NH⁷⁺ at a bond length of 0.8: a short moment bootstrap, with its complete proof

An electron moves around two fixed nuclei on the z axis: A, of charge 7, at z = −0.4, and B, of charge 1, at z = 0.4. Its distances are a from A and b from B. E is the ground-state energy. In atomic units, without the constant Coulomb energy between A and B,
  H = −∇²/2 + V, with V = −7/a − 1/b.
A large variational calculation gives E ≈ −25.7525 (computed), and the continuum starts at 0. The task is to bound E from both sides without a basis set, by a proof that can be checked by hand.

Use the prolate spheroidal coordinates λ = 5(a + b)/4 and μ = 5(a − b)/4, and let p = λ² − μ², so that λ ≥ 1, −1 ≤ μ ≤ 1 and V = 15μ/p − 20λ/p. The lowest state is unique and has no nodes, so it is a function of λ and μ. With Δ = ∇²,
  |∇λ|² = 25(λ² − 1)/(4p), |∇μ|² = 25(1 − μ²)/(4p), ∇λ·∇μ = 0, Δλ = 25λ/(2p), Δμ = −25μ/(2p).

Let ψ be the lowest state, ⟨X⟩ the mean of X with weight |ψ|², and g = ∇ ln ψ. For any function f, ⟨f(H − E)⟩ = 0, which after integrating by parts reads
  ⟨f|g|²/2 + f(V − E) − Δf/4⟩ = 0.
For any vector field Y, integrating by parts gives
  ⟨Y·g + div Y/2⟩ = 0,
where div(h∇v) = ∇h·∇v + hΔv. Here Y and ∇f must stay bounded near the charges, have no jumps, and grow at most like a power, so that no boundary term is left. The bootstrap keeps a few of these identities, forgets that they come from a wave function, and allows any probability distribution of the configuration and of g that satisfies them. The bound is the lowest energy of any allowed distribution. An identity that this distribution already satisfies can't improve it alone. One that it violates may not either, if other distributions tie with it. To prove a bound, add the identities with multipliers, so that f and Y become sums. Completing the square in g gives
  ⟨f(V − E) − Δf/4 + div Y/2 − |Y|²/(2f)⟩ ≤ 0, provided that f ≥ 0.
So if the function in these brackets is nowhere negative with E₀ in place of E, then (E − E₀)⟨f⟩ ≥ 0, and E ≥ E₀. “Proved” means that this was verified rigorously for all configurations by Bernstein subdivision. Proved bounds are rounded outwards, the window comes from the printed bounds, and its percentage is rounded up. Limits are for ε → 0⁺, and a vanishing probability can still add to a mean that is large there. The distributions are rounded, so they meet even the kept identities only to within about 3% of their terms.

Each round scans a list of 13 simple identities for single additions, taking each f with its matching Y. It also looks for groups, by adding all the identities up to some degree and, if they gain, dropping the least useful in turn. It sets aside additions that gain too little, are numerically doubtful, or would bring more than 6 new identities or 12 in all. Of the rest it keeps the one with the largest estimate of ln(old gap/new gap)/(n + 1), even if another has a better bound. Here n is the number of identities added, and the gap is to the computed E. Any other additions shown are picked afterwards, and only if their bounds are worse and don't nearly tie. The tests on the distributions also come afterwards, and play no part in the choice.

Start with (1) and (2):
  (1) f = 1: ⟨|g|²⟩/2 + 15⟨μ/p⟩ − 20⟨λ/p⟩ − E = 0.
  (2) Y = ∇λ: ⟨∇λ·g⟩ + 25⟨λ/p⟩/4 = 0.
With f = 1 and Y = 5.6∇λ, E ≥ −98 is proved.
The allowed distribution with the lowest energy is about this one (computed), which no wave function has:
  probability 1 at λ = 1/ε + 1, μ = 0 (far away, in the midplane), with g = −5.6∇λ
  probability 11ε at λ = 1, μ = ε − 1 (at A), with g = −5.6∇λ

Round 1. Some of the candidate identities, tested on this distribution with E = −98:
  (3) Y = μ∇μ: ⟨μ∇μ·g⟩ + 25⟨1/p⟩/8 − 75⟨μ²/p⟩/8 = 0.
    Here the left side is 0 + 17.2 − 51.6 ≈ −34.4.
  (4) Y = ∇μ: ⟨∇μ·g⟩ − 25⟨μ/p⟩/4 = 0.
    Here the left side is 0 + 34.4 ≈ 34.4.
  (5) Y = μ∇λ: ⟨μ∇λ·g⟩ + 25⟨λμ/p⟩/4 = 0.
    Here the left side is 0 − 34.4 ≈ −34.4.
  (6) Y = λ∇μ: ⟨λ∇μ·g⟩ − 25⟨λμ/p⟩/4 = 0.
    Here the left side is 0 + 34.4 ≈ 34.4.
Adding identities to those kept so far would give (computed):
  (3): E ≥ −29.8
  (4): E ≥ −32.0
  (3) and (4): E ≥ −26.2
  (5): no gain (meaning under about 1% of what is left to gain)
  (6): E ≥ −50.0
Keep (3) and (4). The optimum is near f = 1 and Y = 2.85∇λ + (2.42 − 0.384μ)∇μ.
The search goes on, and adds identities in two more rounds. A short proof is then sought for each round in turn, from the last back, and this is the latest round that gives one. The best bound proved along the way, by Bernstein subdivision, is E ≥ −25.88, with f = 1 − 0.028λ − 0.705μ + 0.006λ² and Y = (2.7423 − 2μ)∇λ + (2.23 − 2.095μ)∇μ.

For a short proof, settle for E₀ = −26.3. Try larger and larger scales for the multipliers, rounding them to whole numbers one at a time and optimizing the rest again. The shortest proof found has f = 60 and Y = 171∇λ + (145 − 23μ)∇μ. Then
  Δf = 0
  div Y = −25(23 − 342λ + 290μ − 69μ²)/(4p)
  |Y|² = 731025(λ² − 1)/(4p) + 25(1 − μ²)(145 − 23μ)²/(4p)
  U = f(V − E₀) − Δf/4 + div Y/2 = 0.125(12624p − 25(23 + 42λ + 2μ − 69μ²))/p
No term of f is negative, so it remains to show that 2fU ≥ |Y|². Multiply by D = 4(λ² − μ²), which is positive:
  2DU = −575 − 1050λ − 50μ + 12624λ² − 10899μ²
  D|Y|² = −205400 − 166750μ + 731025λ² − 512400μ² + 166750μ³ − 13225μ⁴
  N = D(2fU − |Y|²) = 170900 − 63000λ + 163750μ + 26415λ² − 141540μ² − 166750μ³ + 13225μ⁴
N/(Df²) is lowest near λ = 1.3, μ = −0.86, so try simple squares, including some that are small there, along with factors that can't be negative in any configuration, and choose among them by linear programming:
  N = 3214(1 − μ)(6 + 7μ)² + 1695(4 − 3λ)² + 825(3 − 4μ²)² + 214(1 + μ) + 11160(λ − 1)² + 9264(1 + μ)(1 − μ²) + 13 + 14μ² + 25μ⁴
In the final forms, every term is a product of squares and of factors that are nonnegative in the allowed ranges, so N ≥ 0 everywhere, and E ≥ −26.3.

For an upper bound, try ψ = P exp(−S), with S = αλ and P a polynomial. With the parameters optimized (computed), a constant polynomial gives −13.347. Add up to three more terms, one at a time, for as long as each closes at least 5% of the gap to the computed E and leaves the working short.
For the first of them, 10 candidates are tried. The best, and a few of those that do clearly worse, would give:
  μ: −19.919
  λ²μ²: −13.958
  μ²: −14.120
Keep μ.
The other nine are tried for the next term, and are listed in the same way:
  μ²: −24.018
  λ³: −19.919
  λ: −19.919
  λμ: −19.919
Keep μ².
The other eight are tried for the next term, and are listed in the same way:
  μ³: −25.446
  λ: −24.018
  λ²: −24.018
  μ⁴: −24.106
Keep μ³.

Take S = 11λ/4 and P = 2 − 6μ + 14μ² − 11μ³. By the variational principle E ≤ ⟨WP² + |∇P|²/2⟩/⟨P²⟩, where ⟨X⟩ is now the mean of X with weight exp(−2S). Here
  W = V + ΔS/2 − |∇S|²/2 = 5(605 − 72λ + 384μ − 605λ²)/(128p)
  P² = 4 − 24μ + 92μ² − 212μ³ + 328μ⁴ − 308μ⁵ + 121μ⁶
  |∇P|²/2 = 25(36 − 336μ + 1144μ² − 1512μ³ − 91μ⁴ + 1848μ⁵ − 1089μ⁶)/(8p)
The volume element is proportional to λ² − μ², with μ from −1 to 1 and λ from 1 to ∞. Every integrand is then a polynomial times exp(−kλ), and the integrals Aₙ of λⁿ exp(−kλ) obey Aₙ = A₀ + nAₙ₋₁/k.
With the exact means, ⟨P²⟩ ≈ 80.2940 and ⟨WP² + |∇P|²/2⟩ ≈ −2042.55, which proves E ≤ −25.438.

Together, −26.3 ≤ E ≤ −25.438, a window of 0.862. The continuum starts at 0, so the state is bound, and the window is at most 3.4% of its binding energy.